Frustrating spins 1/2 on a sawtooth ring of 4 triangles

All 8 sites have spin s = 1/2. H = Σ J Sᵢ·Sⱼ over 12 bonds:
J = 2 on 1–3, 3–5
J = 1 on 1–2, 1–8, 4–5, 5–6, 6–7, 7–8
J = x on 1–7, 2–3, 3–4, 5–7
As x rises from 0, bound the first point x* at which the ground state's total spin changes.

Bounds are rounded outwards (lower ones down, upper ones up), and the intercepts and slopes of the states' lines are rounded up. Percentages come from the printed bounds.

Write H = A + xB. For x ≤ 0, Lieb–Mattis applies to the sublattices {1,5,7} and {2,3,4,6,8}, of spins 3×1/2 = 3/2 and 5×1/2 = 5/2, so S = 1. Let E be the lowest energy with S = 1, and F that of the other 4 sectors. Certified diagonalization (<0.1 s) gives, at x = 0:
S | multiplets | energy ≥ | slope ⟨B⟩ ≤
0 | 14 | −3.857 | 0.350
1 | 28 | −4.170 | 0.719
2 | 20 | −2.988 | 0.569
3 | 7 | −1.013 | 0.444
4 | 1 | 2.499 | 1.001

Split B into solvable pieces, with S(…) summing spins:
  S₃·S(2,4) ≥ −(1/2)×(1 + 1) = −1
  S₇·S(1,5) ≥ −(1/2)×(1 + 1) = −1
So B ≥ −1 − 1 = −2. By Weyl, F ≥ −3.857 − 2x while E's state at x = 0 gives E ≤ −4.169 + 0.719x, so x* ≥ 0.312/2.719 ≥ 0.114.

E and F are concave, so they lie above their chords and below their states' lines ⟨A⟩ + x⟨B⟩. The spin holds while one of E's lines is under F's chords, and has changed once one of F's lines is under E's chords. A coarse scan first finds the spin changed at x = 1.5, so start there.
x = 1.5: E ≥ −3.932 with line −1.566 − 1.576x, and F ≥ −4.012 (S = 0) with line −1.821 − 1.459x.
  −4.169 + 0.719x minus F's chord is −0.312 at 0 and 0.9215 at 1.5, so x* ≥ 1.5×0.312/1.2335 ≥ 0.37.
  −1.821 − 1.459x minus E's chord is 2.349 at 0 and −0.0775 at 1.5, so x* ≤ 1.5×2.349/2.4265 ≤ 1.46.
x = 1: E ≥ −3.635 with line −3.887 + 0.254x, and F ≥ −3.601 (S = 0) with line −3.694 + 0.094x.
  [0, 1] is safe: at worst, where two of E's lines meet at 0.282/0.465, −3.732 < −3.702.
  −3.887 + 0.254x minus F's chord is −0.032 at 1 and 0.506 at 1.5, so x* ≥ 1 + 0.5×0.032/0.538 ≥ 1.02.
  −1.821 − 1.459x minus E's chord is 0.355 at 1 and −0.0775 at 1.5, so x* ≤ 1 + 0.5×0.355/0.4325 ≤ 1.42.
x = 1.2: E ≥ −3.61 with line −3.513 − 0.079x, and F ≥ −3.638 (S = 0) with line −2.467 − 0.975x.
  −3.887 + 0.254x minus F's chord is −0.032 at 1 and 0.0558 at 1.2, so x* ≥ 1 + 0.2×0.032/0.0878 ≥ 1.07.
  −2.467 − 0.975x minus E's chord is 0.193 at 1 and −0.027 at 1.2, so x* ≤ 1 + 0.2×0.193/0.22 ≤ 1.18.
x = 1.1: E ≥ −3.615 with line −3.772 + 0.144x, and F ≥ −3.595 (S = 0) with line −3.619 + 0.024x.
  [1, 1.1] is safe: at worst, at 1.1, −3.613 < −3.595.
  −3.772 + 0.144x minus F's chord is −0.0186 at 1.1 and 0.0388 at 1.2, so x* ≥ 1.1 + 0.1×0.0186/0.0574 ≥ 1.132.
  −2.467 − 0.975x minus E's chord is 0.0755 at 1.1 and −0.027 at 1.2, so x* ≤ 1.1 + 0.1×0.0755/0.1025 ≤ 1.174.
x = 1.15: E ≥ −3.6092 with line −3.6793 + 0.0611x, and F ≥ −3.5945 (S = 0) with line −3.5687 − 0.0224x.
  [1.1, 1.15] is safe: at worst, at 1.15, −3.609 < −3.595.
  −3.6793 + 0.0611x minus F's chord is −0.014535 at 1.15 and 0.03202 at 1.2, so x* ≥ 1.15 + 0.05×0.014535/0.046555 ≥ 1.1656.
  −2.467 − 0.975x minus E's chord is 0.02095 at 1.15 and −0.027 at 1.2, so x* ≤ 1.15 + 0.05×0.02095/0.04795 ≤ 1.1719.
x = 1.175: E ≥ −3.6084 with line −3.6109 + 0.0023x, and F ≥ −3.6135 (S = 0) with line −2.5373 − 0.9158x.
  −3.6109 + 0.0023x minus F's chord is −0.013755 at 1.15 and 0.0053025 at 1.175, so x* ≥ 1.15 + 0.025×0.013755/0.0190575 ≥ 1.1680.
  −2.5373 − 0.9158x minus E's chord is 0.01873 at 1.15 and −0.004965 at 1.175, so x* ≤ 1.15 + 0.025×0.01873/0.023695 ≤ 1.1698.

So 1.1680 ≤ x* ≤ 1.1698. The width is 0.15% of the lower end, and Weyl's bound reached 9.8% of that end. To first order in x, S = 0 would cross at (−3.857 + 4.17)/(0.719 − 0.35) ≈ 0.848. Classical spins start to cant near 0.500. Further diagonalization finds a ground state with S = 0 at x = 1.18, 1.5, 2, 3, 5 and 10.